Anticommuting sets for six Majorana fermions with seven couplings

The γᵢ are Hermitian, with γᵢγⱼ + γⱼγᵢ = 2δᵢⱼ, and act on 8 states, of both fermion parities. A string is a Hermitian product such as iγ₁γ₂, and squares to 1. Enclose the lowest eigenvalue E₀ of
  (a) H = −3γ₁γ₃γ₄γ₆ + 2γ₁γ₃γ₅γ₆ − γ₂γ₃γ₄γ₅ − 2γ₂γ₃γ₄γ₆ + γ₂γ₃γ₅γ₆ + γ₂γ₄γ₅γ₆ + 2γ₃γ₄γ₅γ₆
  (b) H = −2γ₁γ₃γ₄γ₆ − 3γ₁γ₃γ₅γ₆ + γ₂γ₃γ₄γ₅ − γ₂γ₃γ₄γ₆ + γ₂γ₃γ₅γ₆ − 2γ₂γ₄γ₅γ₆ + 2γ₃γ₄γ₅γ₆
  (c) H = 2γ₁γ₃γ₄γ₆ − 3γ₁γ₃γ₅γ₆ − γ₂γ₃γ₄γ₅ + 2γ₂γ₃γ₄γ₆ − γ₂γ₃γ₅γ₆ + 3γ₂γ₄γ₅γ₆ + 3γ₃γ₄γ₅γ₆

Bounds are rounded outwards (lower ones down, upper ones up). Percentages come from the rounded numbers as printed.

(a) Giving each term its own lowest eigenvalue, E₀ ≥ −12. These terms anticommute:
  γ₁γ₃γ₄γ₆ with γ₁γ₃γ₅γ₆, γ₂γ₃γ₄γ₆, γ₃γ₄γ₅γ₆
  γ₁γ₃γ₅γ₆ with γ₂γ₃γ₅γ₆, γ₃γ₄γ₅γ₆
  γ₂γ₃γ₄γ₅ with γ₂γ₃γ₄γ₆, γ₂γ₃γ₅γ₆, γ₂γ₄γ₅γ₆, γ₃γ₄γ₅γ₆
  γ₂γ₃γ₄γ₆ with γ₂γ₃γ₅γ₆, γ₂γ₄γ₅γ₆, γ₃γ₄γ₅γ₆
  γ₂γ₃γ₅γ₆ with γ₂γ₄γ₅γ₆, γ₃γ₄γ₅γ₆
  γ₂γ₄γ₅γ₆ with γ₃γ₄γ₅γ₆
A sum Σ aP of mutually anticommuting strings squares to Σ a², so it is at least −√(Σ a²). Splitting the terms into such groups,
  −γ₂γ₃γ₄γ₅ − 2γ₂γ₃γ₄γ₆ + γ₂γ₃γ₅γ₆ + γ₂γ₄γ₅γ₆ ≥ −√(1 + 4 + 1 + 1) = −√7
  −3γ₁γ₃γ₄γ₆ + 2γ₁γ₃γ₅γ₆ + 2γ₃γ₄γ₅γ₆ ≥ −√(9 + 4 + 4) = −√17
and E₀ ≥ −√7 − √17 ≥ −6.7689.

Putting a = ⟨P⟩ gives Σ⟨P⟩² ≤ 1 on any such set. These inequalities can be added with weights, even where the sets overlap. The weighted sets
  3 × {γ₂γ₃γ₄γ₅, γ₂γ₃γ₄γ₆, γ₂γ₃γ₅γ₆, γ₂γ₄γ₅γ₆, γ₃γ₄γ₅γ₆}
  1 × {γ₁γ₃γ₄γ₆, γ₂γ₃γ₄γ₆, γ₃γ₄γ₅γ₆}
  4 × {γ₁γ₃γ₄γ₆, γ₁γ₃γ₅γ₆, γ₃γ₄γ₅γ₆}
add up to 5⟨γ₁γ₃γ₄γ₆⟩² + 4⟨γ₁γ₃γ₅γ₆⟩² + 3⟨γ₂γ₃γ₄γ₅⟩² + 4⟨γ₂γ₃γ₄γ₆⟩² + 3⟨γ₂γ₃γ₅γ₆⟩² + 3⟨γ₂γ₄γ₅γ₆⟩² + 8⟨γ₃γ₄γ₅γ₆⟩² ≤ 8. By Cauchy–Schwarz, with each squared coupling divided by its coefficient in that sum,
  ⟨H⟩² ≤ 8·(9/5 + 4/4 + 1/3 + 4/4 + 1/3 + 1/3 + 4/8) = 212/5,
so E₀ ≥ −6.5116.

For an upper bound, start from the uniform mixture with γ₂γ₃γ₄γ₅ = γ₁γ₃γ₄γ₆ = 1. With c = cos θ and s = sin θ, U = exp(iθG/2) has U†PU = cP + i·sPG if P anticommutes with G. Apply U in turn for
  G = iγ₄γ₅, c₁ = 4/5, s₁ = −3/5
  G = iγ₅γ₆, c₂ = 15/17, s₂ = 8/17
  G = iγ₃γ₆, c₃ = 21/29, s₃ = −20/29
  G = iγ₁γ₅, c₄ = 12/13, s₄ = −5/13
Only products of the fixed strings have nonzero means in the starting state, so ⟨γ₁γ₃γ₄γ₆⟩ = c₁c₂c₄ = 144/221, ⟨γ₁γ₃γ₅γ₆⟩ = s₁ = −3/5, ⟨γ₂γ₃γ₄γ₅⟩ = c₂c₃c₄ − s₁c₂s₃s₄ = 360/493, ⟨γ₂γ₃γ₄γ₆⟩ = s₂ = 8/17, ⟨γ₂γ₃γ₅γ₆⟩ = 0, ⟨γ₂γ₄γ₅γ₆⟩ = c₂s₃c₄ + s₁c₂c₃s₄ = −2655/6409, ⟨γ₃γ₄γ₅γ₆⟩ = c₁c₂s₄ = −60/221. This gives ⟨H⟩ = −3·(144/221) + 2·(−3/5) − 360/493 − 2·(8/17) − 2655/6409 + 2·(−60/221) ≤ −5.7833.

Hence −6.5116 ≤ E₀ ≤ −5.7833, a gap of 13% of the trial energy's depth below the spectrum's mean (at 0). Numerically (uncertified) E₀ ≈ −5.8645, so the lower bound has 89% of the slack.

(b) Term by term, E₀ ≥ −12. Grouping the terms,
  γ₂γ₃γ₄γ₅ − γ₂γ₃γ₄γ₆ + γ₂γ₃γ₅γ₆ − 2γ₂γ₄γ₅γ₆ ≥ −√(1 + 1 + 1 + 4) = −√7
  −2γ₁γ₃γ₄γ₆ − 3γ₁γ₃γ₅γ₆ + 2γ₃γ₄γ₅γ₆ ≥ −√(4 + 9 + 4) = −√17
and E₀ ≥ −√7 − √17 ≥ −6.7689.

The weighted sets
  3 × {γ₂γ₃γ₄γ₅, γ₂γ₃γ₄γ₆, γ₂γ₃γ₅γ₆, γ₂γ₄γ₅γ₆, γ₃γ₄γ₅γ₆}
  4 × {γ₁γ₃γ₄γ₆, γ₁γ₃γ₅γ₆, γ₃γ₄γ₅γ₆}
add up to 4⟨γ₁γ₃γ₄γ₆⟩² + 4⟨γ₁γ₃γ₅γ₆⟩² + 3⟨γ₂γ₃γ₄γ₅⟩² + 3⟨γ₂γ₃γ₄γ₆⟩² + 3⟨γ₂γ₃γ₅γ₆⟩² + 3⟨γ₂γ₄γ₅γ₆⟩² + 7⟨γ₃γ₄γ₅γ₆⟩² ≤ 7. By Cauchy–Schwarz,
  ⟨H⟩² ≤ 7·(4/4 + 9/4 + 1/3 + 1/3 + 1/3 + 4/3 + 4/7) = 517/12,
so E₀ ≥ −6.5638.

For an upper bound, start from the uniform mixture with γ₁γ₃γ₅γ₆ = γ₂γ₄γ₅γ₆ = 1. Apply U in turn for
  G = iγ₄γ₅, c₁ = 4/5, s₁ = −3/5
  G = iγ₁γ₄, c₂ = 15/17, s₂ = 8/17
  G = iγ₃γ₅, c₃ = 24/25, s₃ = 7/25
  G = iγ₃γ₄, c₄ = 24/25, s₄ = 7/25
Then ⟨γ₁γ₃γ₄γ₆⟩ = −s₁c₃ = 72/125, ⟨γ₁γ₃γ₅γ₆⟩ = c₁c₂c₄ − s₁s₃s₄ = 38499/53125, ⟨γ₂γ₃γ₄γ₅⟩ = s₁s₂ = −24/85, ⟨γ₂γ₃γ₄γ₆⟩ = c₂s₃ = 21/85, ⟨γ₂γ₃γ₅γ₆⟩ = −c₂c₃s₄ = −504/2125, ⟨γ₂γ₄γ₅γ₆⟩ = c₂c₃c₄ = 1728/2125, ⟨γ₃γ₄γ₅γ₆⟩ = −c₁s₂ = −32/85. This gives ⟨H⟩ = −2·(72/125) − 3·(38499/53125) − 24/85 − 21/85 − 504/2125 − 2·(1728/2125) + 2·(−32/85) ≤ −6.4719.

Hence −6.5638 ≤ E₀ ≤ −6.4719, a gap of 1.4% of the trial energy's depth below the spectrum's mean (at 0). Numerically E₀ ≈ −6.5554, so the upper bound has 91% of the slack.

(c) Term by term, E₀ ≥ −15. Grouping the terms,
  −γ₂γ₃γ₄γ₅ + 2γ₂γ₃γ₄γ₆ − γ₂γ₃γ₅γ₆ + 3γ₂γ₄γ₅γ₆ + 3γ₃γ₄γ₅γ₆ ≥ −√(1 + 4 + 1 + 9 + 9) = −2√6
  2γ₁γ₃γ₄γ₆ − 3γ₁γ₃γ₅γ₆ ≥ −√(4 + 9) = −√13
and E₀ ≥ −2√6 − √13 ≥ −8.5046.

The weighted sets
  1 × {γ₂γ₃γ₄γ₅, γ₂γ₃γ₄γ₆, γ₂γ₃γ₅γ₆, γ₂γ₄γ₅γ₆, γ₃γ₄γ₅γ₆}
  1 × {γ₁γ₃γ₄γ₆, γ₁γ₃γ₅γ₆, γ₃γ₄γ₅γ₆}
add up to ⟨γ₁γ₃γ₄γ₆⟩² + ⟨γ₁γ₃γ₅γ₆⟩² + ⟨γ₂γ₃γ₄γ₅⟩² + ⟨γ₂γ₃γ₄γ₆⟩² + ⟨γ₂γ₃γ₅γ₆⟩² + ⟨γ₂γ₄γ₅γ₆⟩² + 2⟨γ₃γ₄γ₅γ₆⟩² ≤ 2. By Cauchy–Schwarz,
  ⟨H⟩² ≤ 2·(4 + 9 + 1 + 4 + 1 + 9 + 9/2) = 65,
so E₀ ≥ −√65 ≥ −8.0623.

For an upper bound, start from the uniform mixture with γ₁γ₃γ₅γ₆ = 1, γ₂γ₄γ₅γ₆ = −1. Apply U in turn for
  G = iγ₁γ₄, c₁ = 15/17, s₁ = 8/17
  G = iγ₄γ₅, c₂ = 4/5, s₂ = 3/5
  G = iγ₃γ₅, c₃ = 15/17, s₃ = 8/17
  G = iγ₃γ₆, c₄ = 24/25, s₄ = 7/25
Then ⟨γ₁γ₃γ₄γ₆⟩ = −c₁s₂c₃ = −135/289, ⟨γ₁γ₃γ₅γ₆⟩ = c₁c₂ = 12/17, ⟨γ₂γ₃γ₄γ₅⟩ = c₁c₃s₄ = 63/289, ⟨γ₂γ₃γ₄γ₆⟩ = −c₁s₃ = −120/289, ⟨γ₂γ₃γ₅γ₆⟩ = 0, ⟨γ₂γ₄γ₅γ₆⟩ = −c₁c₃c₄ = −216/289, ⟨γ₃γ₄γ₅γ₆⟩ = −s₁ = −8/17. This gives ⟨H⟩ = 2·(−135/289) − 3·(12/17) − 63/289 + 2·(−120/289) + 3·(−216/289) + 3·(−8/17) = −2241/289 ≤ −7.7543.

Hence −8.0623 ≤ E₀ ≤ −7.7543, a gap of 4.0% of the trial energy's depth below the spectrum's mean (at 0). Numerically E₀ ≈ −7.8209, so the lower bound has 78% of the slack.